Certified correlations of a spin-½ Heisenberg strip with three sites, two pentagons and one hexagon per cell

Each cell n ∈ ℤ has spins aₙ, bₙ and cₙ of length ½ (ħ = 1), and

H = Σₙ [aₙ·bₙ + aₙ·bₙ₊₁ + bₙ·cₙ₊₁ + cₙ·aₙ₊₂ + cₙ·cₙ₊₁].

Bound the mean of O = aₙ·cₙ, averaged over n, in every ground state, and then other correlations.

Bounds are rounded outwards (lower ones down, upper ones up). Widths come from the printed bounds.

The spectrum of O runs from −0.75 to 0.25. A matrix-product state of bond dimension χ = 48 has energy at most U = −1.5003 per cell. A ground state of H is a trial state for H + tΣₙO, so if that operator's energy is at least L(t), then t⟨O⟩ ≥ L(t) − U.

For t = 2, that operator is the sum of the translates of

K = 0.24 a₁·b₁ + 0.18 a₂·b₂ + 0.58 a₃·b₃ + 0.58 a₁·b₂ + 0.42 a₂·b₃ + 0.4 b₁·c₂ + 0.6 b₂·c₃ + c₁·a₃ + 0.74 c₁·c₂ + 0.26 c₂·c₃ + 0.68 a₁·c₁ + 0.62 a₂·c₂ + 0.7 a₃·c₃.

The lowest sectors of K begin at −2.3205 for total spin ½, −2.140 for 3/2 and −1.297 for 5/2. So ⟨O⟩ ≥ (−2.321 + 1.5003)/2 ≥ −0.411.

Averaged over translations, any state's density matrix on the consecutive sites b₁, c₁, a₂, b₂, c₂, a₃, b₃, c₃, a₄, b₄, c₄ (written b₁…c₄) has equal marginals on its first and last eight spins. Minimizing the energy over all such matrices, at round values of t picked with hindsight from the optimization below, gives:

t | L(t) | ⟨O⟩
−5 | −2.321 | ≤ 0.165
−2 | −1.781 | ≤ 0.141
−1 | −1.670 | ≤ 0.170
0.5 | −1.663 | ≥ −0.326
1 | −1.750 | ≥ −0.250
2 | −2.072 | ≥ −0.286

With t optimized for each side, and shown rounded, the interval closes as follows. Each row rests on separate certificates, which are not printed. Widths are fractions of the operator's spectral range.

best cluster tried of each length, by L(0) | L(0) | best t (lower, upper) | ⟨O⟩ | width | time
a₁…a₃ | −2.25001 | 2.5, −8.7 | −0.428 to 0.225 | 65% | 0.1 s
a₁…b₃ | −2.25001 | 2.1, −7.24 | −0.403 to 0.214 | 62% | 0.2 s
a₁…c₃ | −1.838 | 1.888, −4.6 | −0.350 to 0.189 | 54% | 0.3 s
a₁…a₄ | −1.695 | 1.32, −2.9 | −0.274 to 0.168 | 44% | 0.7 s
b₁…c₄ | −1.631 | 1.125, −2.1 | −0.248 to 0.141 | 39% | 2 s

Without any U, b₁…c₄ allows −0.75 to 0.25; with U = −0.87499 (χ = 1), −0.575 to 0.25; with U = −1.162 (χ = 2), −0.454 to 0.229; with U = −1.373 (χ = 4), −0.341 to 0.187; with U = −1.45 (χ = 8), −0.289 to 0.162.

The same method bounds other means. The last two columns, from the density matrix that gives L(0) and from the trial state, are uncertified.

operator | spectral range | proved on b₁…c₄ | width | at L(0) | trial state
aₙ·bₙ | 1 | −0.711 to 0.106 | 82% | −0.159 | −0.565
aₙ·bₙ₊₁ | 1 | −0.677 to 0.112 | 79% | −0.462 | −0.152
bₙ·cₙ₊₁ | 1 | −0.589 to −0.048 | 54% | −0.428 | −0.224
cₙ·cₙ₊₁ | 1 | −0.487 to 0.118 | 61% | −0.153 | −0.336
bₙ·cₙ | 1 | −0.213 to 0.184 | 40% | 0.021 | 0.075
aₙ·cₙ | 1 | −0.248 to 0.141 | 39% | −0.014 | −0.077
bₙ·aₙ₊₁ | 1 | −0.269 to 0.149 | 42% | −0.012 | −0.084
aₙ·aₙ₊₁ | 1 | −0.198 to 0.215 | 41% | 0.049 | 0.088
aₙ·cₙ₊₁ | 1 | −0.206 to 0.25 | 46% | 0.042 | 0.129

The signs of ⟨aₙ·bₙ⟩, ⟨aₙ·bₙ₊₁⟩, ⟨cₙ·cₙ₊₁⟩, ⟨bₙ·cₙ⟩, ⟨aₙ·cₙ⟩, ⟨bₙ·aₙ₊₁⟩, ⟨aₙ·aₙ₊₁⟩ and ⟨aₙ·cₙ₊₁⟩ stay open.